A rotating quantum dot: 6 electrons (5 up, 1 down) with angular momentum 11 at coupling 4

In the 2D continuum and in oscillator units, 6 electrons (5 up, 1 down) have H = Σ (pᵢ² + rᵢ²)/2 + Σ 4/rᵢⱼ, with 15 pairs. Bound the lowest energy E with total angular momentum 11.

Final and intermediate bounds are rounded outwards (lower ones down, upper ones up), with their coefficients rounded in the safe direction. Gaps come from the printed bounds.

1. No repulsion. Angular momentum 11 takes at least 11 quanta, so E ≥ 11 + 6 = 17.

2. A tangent. 1/r is convex in r², so 1/r ≥ 3/(2d) − r²/(2d³) for any d > 0, which leaves a solvable oscillator. The sum of rᵢⱼ² is the particle number times the sum of squared distances from the centre of mass, so only the relative modes soften, to a frequency Ω. Here Ω² = 1 − 24/d³ and the constant is 90/d. The 11 quanta cost 1 each in the centre of mass and Ω < 1 otherwise, so with zero-point motion the oscillators give at least 1 + 16Ω. At and near the optimized d:
d = 3: Ω = √(1 − 24/3³) ≥ 0.3333 and E ≥ 1 + 16·0.3333 + 90/3 ≥ 36.33
d = 3.3: Ω = √(1 − 24/3.3³) ≥ 0.5763 and E ≥ 1 + 16·0.5763 + 90/3.3 ≥ 37.49
d = 4.1: Ω = √(1 − 24/4.1³) ≥ 0.8073 and E ≥ 1 + 16·0.8073 + 90/4.1 ≥ 35.86

3. A determinant. Fill the unit oscillator's orbitals, labelled by right and left circular quanta: (0,0) (1,0) (2,0) (3,0) (4,0) for spin up; (1,0) for spin down. The pair distribution follows from the form factors ⟨a|e^(ik·r)|b⟩, quoted without e^(−x/2), where x = k²/2. Each mode contributes the Laguerre polynomial Lₙ(y) on the diagonal, and the squared modulus (m!/n!)y^(n−m)[Lₘ^(n−m)(y)]² between m < n quanta, with y = x/2. The squared form factors between different orbitals are x/2 for (0,0)(1,0); x²/8 for (0,0)(2,0); x³/48 for (0,0)(3,0); x⁴/384 for (0,0)(4,0); x − x²/2 + x³/16 for (1,0)(2,0); 3x²/8 − x³/8 + x⁴/96 for (1,0)(3,0); x³/12 − x⁴/48 + x⁵/768 for (1,0)(4,0); 3x/2 − 3x²/2 + x³/2 − x⁴/16 + x⁵/384 for (2,0)(3,0); 3x²/4 − x³/2 + 11x⁴/96 − x⁵/96 + x⁶/3072 for (2,0)(4,0); 2x − 3x² + 13x³/8 − 19x⁴/48 + 3x⁵/64 − x⁶/384 + x⁷/18432 for (3,0)(4,0).
The diagonal form factors sum to 6 − 11x/2 + 5x²/4 − 5x³/48 + x⁴/384, whose square is 36 − 66x + 181x²/4 − 15x³ + 263x⁴/96 − 37x⁵/128 + 5x⁶/288 − 5x⁷/9216 + x⁸/147456.
Exchange removes the sum of all squared moduli, 5 + 5x²/2 − 5x³/4 + 5x⁴/12 − 9x⁵/128 + 31x⁶/4608 − x⁷/3072 + x⁸/147456 (spin up) and 1 − x + x²/4 (spin down).
Halving the rest, Σ⟨e^(ik·rᵢⱼ)⟩ = (15 − 65x/2 + 85x²/4 − 55x³/8 + 223x⁴/192 − 7x⁵/64 + 49x⁶/9216 − x⁷/9216)e^(−x). By Fourier transformation, xʲe^(−x) adds to ⟨rˢ⟩ the Gaussian's value times (−s/2)(1 − s/2)…(j − 1 − s/2).
In Σ⟨1/rᵢⱼ⟩ the powers of x count as 1, 1/2, 3/4, 15/8, … times √(π/2), which gives (15 − 65/4 + 255/16 − 825/64 + 7805/1024 − 6615/2048 + 56595/65536 − 15015/131072)·√(π/2) ≤ 8.6955.
Its centre of mass isn't in the ground state, so the determinant is kept whole, with the oscillator energy 17, half of it kinetic.

4. The upper bound. Stretching that state by t gives ⟨H⟩ ≤ 17/(2t²) + 17t²/2 + 34.782/t. At t = 1.4, E ≤ 45.85.

Result: 37.49 ≤ E ≤ 45.85. The gap is 29.0% of the trial energy's rise above step 1, 28.85.

The single tangent and the same determinant at other couplings, with gaps relative to the upper bound's rise above 17:
Coupling 0.8: 21.579 ≤ 1 + 16·√(1 − 4.8/2.7³) + 18/2.7 ≤ E ≤ (17/2)(1.1² + 1/1.1²) + 6.9564/1.1 ≤ 23.634, a gap of 31.0%
Coupling 2.4: 29.930 ≤ 1 + 16·√(1 − 14.4/3³) + 54/3 ≤ E ≤ (17/2)(1.26² + 1/1.26²) + 20.8692/1.26 ≤ 35.412, a gap of 29.8%
Coupling 6: 46.14 ≤ 1 + 16·√(1 − 36/3.6³) + 135/3.6 ≤ E ≤ (17/2)(1.55² + 1/1.55²) + 52.173/1.55 ≤ 57.62, a gap of 28.3%
Coupling 10: 61.63 ≤ 1 + 16·√(1 − 60/4.1³) + 225/4.1 ≤ E ≤ (17/2)(1.8² + 1/1.8²) + 86.955/1.8 ≤ 78.48, a gap of 27.4%
Coupling 20: 94.29 ≤ 1 + 16·√(1 − 120/5.04³) + 450/5.04 ≤ E ≤ (17/2)(2.2² + 1/2.2²) + 173.91/2.2 ≤ 121.95, a gap of 26.4%

Second case. 6 electrons (4 up, 2 down) have H = Σ (pᵢ² + rᵢ²)/2 + Σ 4/rᵢⱼ, with 15 pairs.

1. No repulsion. As in the last case.

2. A tangent. As in the last case.

3. A determinant. Fill the unit oscillator's orbitals, labelled by right and left circular quanta: (1,0) (2,0) (3,0) (4,0) for spin up; (0,0) (1,0) for spin down. The squared form factors between different orbitals are x − x²/2 + x³/16 for (1,0)(2,0); 3x²/8 − x³/8 + x⁴/96 for (1,0)(3,0); x³/12 − x⁴/48 + x⁵/768 for (1,0)(4,0); 3x/2 − 3x²/2 + x³/2 − x⁴/16 + x⁵/384 for (2,0)(3,0); 3x²/4 − x³/2 + 11x⁴/96 − x⁵/96 + x⁶/3072 for (2,0)(4,0); 2x − 3x² + 13x³/8 − 19x⁴/48 + 3x⁵/64 − x⁶/384 + x⁷/18432 for (3,0)(4,0); x/2 for (0,0)(1,0).
The diagonal form factors sum to 6 − 11x/2 + 5x²/4 − 5x³/48 + x⁴/384, whose square is 36 − 66x + 181x²/4 − 15x³ + 263x⁴/96 − 37x⁵/128 + 5x⁶/288 − 5x⁷/9216 + x⁸/147456.
Exchange removes the sum of all squared moduli, 4 − x + 9x²/4 − 31x³/24 + 79x⁴/192 − 9x⁵/128 + 31x⁶/4608 − x⁷/3072 + x⁸/147456 (spin up) and 2 + x²/4 (spin down).
Halving the rest, Σ⟨e^(ik·rᵢⱼ)⟩ = (15 − 65x/2 + 171x²/8 − 329x³/48 + 149x⁴/128 − 7x⁵/64 + 49x⁶/9216 − x⁷/9216)e^(−x).
In Σ⟨1/rᵢⱼ⟩ the powers of x count as 1, 1/2, 3/4, 15/8, … times √(π/2), which gives (15 − 65/4 + 513/32 − 1645/128 + 15645/2048 − 6615/2048 + 56595/65536 − 15015/131072)·√(π/2) ≤ 8.8834.
Its centre of mass isn't in the ground state, so the determinant is kept whole, with the oscillator energy 17, half of it kinetic.

4. The upper bound. Stretching that state by t gives ⟨H⟩ ≤ 17/(2t²) + 17t²/2 + 35.534/t. At t = 1.4, E ≤ 46.38.

Result: 37.49 ≤ E ≤ 46.38. The gap is 30.3% of the trial energy's rise above step 1, 29.38.

The single tangent and the same determinant at other couplings, with gaps relative to the upper bound's rise above 17:
Coupling 0.8: 21.579 ≤ 1 + 16·√(1 − 4.8/2.7³) + 18/2.7 ≤ E ≤ (17/2)(1.1² + 1/1.1²) + 7.10672/1.1 ≤ 23.771, a gap of 32.4%
Coupling 2.4: 29.930 ≤ 1 + 16·√(1 − 14.4/3³) + 54/3 ≤ E ≤ (17/2)(1.27² + 1/1.27²) + 21.32016/1.27 ≤ 35.768, a gap of 31.1%
Coupling 6: 46.14 ≤ 1 + 16·√(1 − 36/3.6³) + 135/3.6 ≤ E ≤ (17/2)(1.56² + 1/1.56²) + 53.3004/1.56 ≤ 58.35, a gap of 29.5%
Coupling 10: 61.63 ≤ 1 + 16·√(1 − 60/4.1³) + 225/4.1 ≤ E ≤ (17/2)(1.8² + 1/1.8²) + 88.834/1.8 ≤ 79.52, a gap of 28.6%
Coupling 20: 94.29 ≤ 1 + 16·√(1 − 120/5.04³) + 450/5.04 ≤ E ≤ (17/2)(2.2² + 1/2.2²) + 177.668/2.2 ≤ 123.66, a gap of 27.5%

Those upper bounds use this case's own determinant. H doesn't involve spin, so every level of the more polarized first case also occurs here, and its upper bounds carry over. At coupling 4 that improves 46.38 to E ≤ 45.85.

Third case. 6 electrons (3 up, 3 down) have H = Σ (pᵢ² + rᵢ²)/2 + Σ 4/rᵢⱼ, with 15 pairs.

1. No repulsion. As in the last case.

2. A tangent. As in the last case.

3. A determinant. Fill the unit oscillator's orbitals, labelled by right and left circular quanta: (0,0) (1,0) (2,0) for spin up; (1,0) (3,0) (4,0) for spin down. The squared form factors between different orbitals are x/2 for (0,0)(1,0); x²/8 for (0,0)(2,0); x − x²/2 + x³/16 for (1,0)(2,0); 3x²/8 − x³/8 + x⁴/96 for (1,0)(3,0); x³/12 − x⁴/48 + x⁵/768 for (1,0)(4,0); 2x − 3x² + 13x³/8 − 19x⁴/48 + 3x⁵/64 − x⁶/384 + x⁷/18432 for (3,0)(4,0).
The diagonal form factors sum to 6 − 11x/2 + 5x²/4 − 5x³/48 + x⁴/384, whose square is 36 − 66x + 181x²/4 − 15x³ + 263x⁴/96 − 37x⁵/128 + 5x⁶/288 − 5x⁷/9216 + x⁸/147456.
Exchange removes the sum of all squared moduli, 3 + 3x²/4 − x³/8 + x⁴/64 (spin up) and 3 − 4x + 7x²/2 − 7x³/6 + 7x⁴/24 − 7x⁵/128 + 7x⁶/1152 − x⁷/3072 + x⁸/147456 (spin down).
Halving the rest, Σ⟨e^(ik·rᵢⱼ)⟩ = (15 − 31x + 41x²/2 − 329x³/48 + 467x⁴/384 − 15x⁵/128 + 13x⁶/2304 − x⁷/9216)e^(−x).
In Σ⟨1/rᵢⱼ⟩ the powers of x count as 1, 1/2, 3/4, 15/8, … times √(π/2), which gives (15 − 31/2 + 123/8 − 1645/128 + 16345/2048 − 14175/4096 + 15015/16384 − 15015/131072)·√(π/2) ≤ 9.2064.
Its centre of mass isn't in the ground state, so the determinant is kept whole, with the oscillator energy 17, half of it kinetic.

4. The upper bound. Stretching that state by t gives ⟨H⟩ ≤ 17/(2t²) + 17t²/2 + 36.826/t. At t = 1.42, E ≤ 47.29.

Result: 37.49 ≤ E ≤ 47.29. The gap is 32.4% of the trial energy's rise above step 1, 30.29.

The single tangent and the same determinant at other couplings, with gaps relative to the upper bound's rise above 17:
Coupling 0.8: 21.579 ≤ 1 + 16·√(1 − 4.8/2.7³) + 18/2.7 ≤ E ≤ (17/2)(1.1² + 1/1.1²) + 7.36512/1.1 ≤ 24.006, a gap of 34.6%
Coupling 2.4: 29.930 ≤ 1 + 16·√(1 − 14.4/3³) + 54/3 ≤ E ≤ (17/2)(1.28² + 1/1.28²) + 22.09536/1.28 ≤ 36.377, a gap of 33.3%
Coupling 6: 46.14 ≤ 1 + 16·√(1 − 36/3.6³) + 135/3.6 ≤ E ≤ (17/2)(1.57² + 1/1.57²) + 55.2384/1.57 ≤ 59.59, a gap of 31.6%
Coupling 10: 61.63 ≤ 1 + 16·√(1 − 60/4.1³) + 225/4.1 ≤ E ≤ (17/2)(1.8² + 1/1.8²) + 92.064/1.8 ≤ 81.32, a gap of 30.6%
Coupling 20: 94.29 ≤ 1 + 16·√(1 − 120/5.04³) + 450/5.04 ≤ E ≤ (17/2)(2.24² + 1/2.24²) + 184.128/2.24 ≤ 126.55, a gap of 29.4%

Those upper bounds use this case's own determinant. H doesn't involve spin, so every level of the more polarized first case also occurs here, and its upper bounds carry over. At coupling 4 that improves 47.29 to E ≤ 45.85.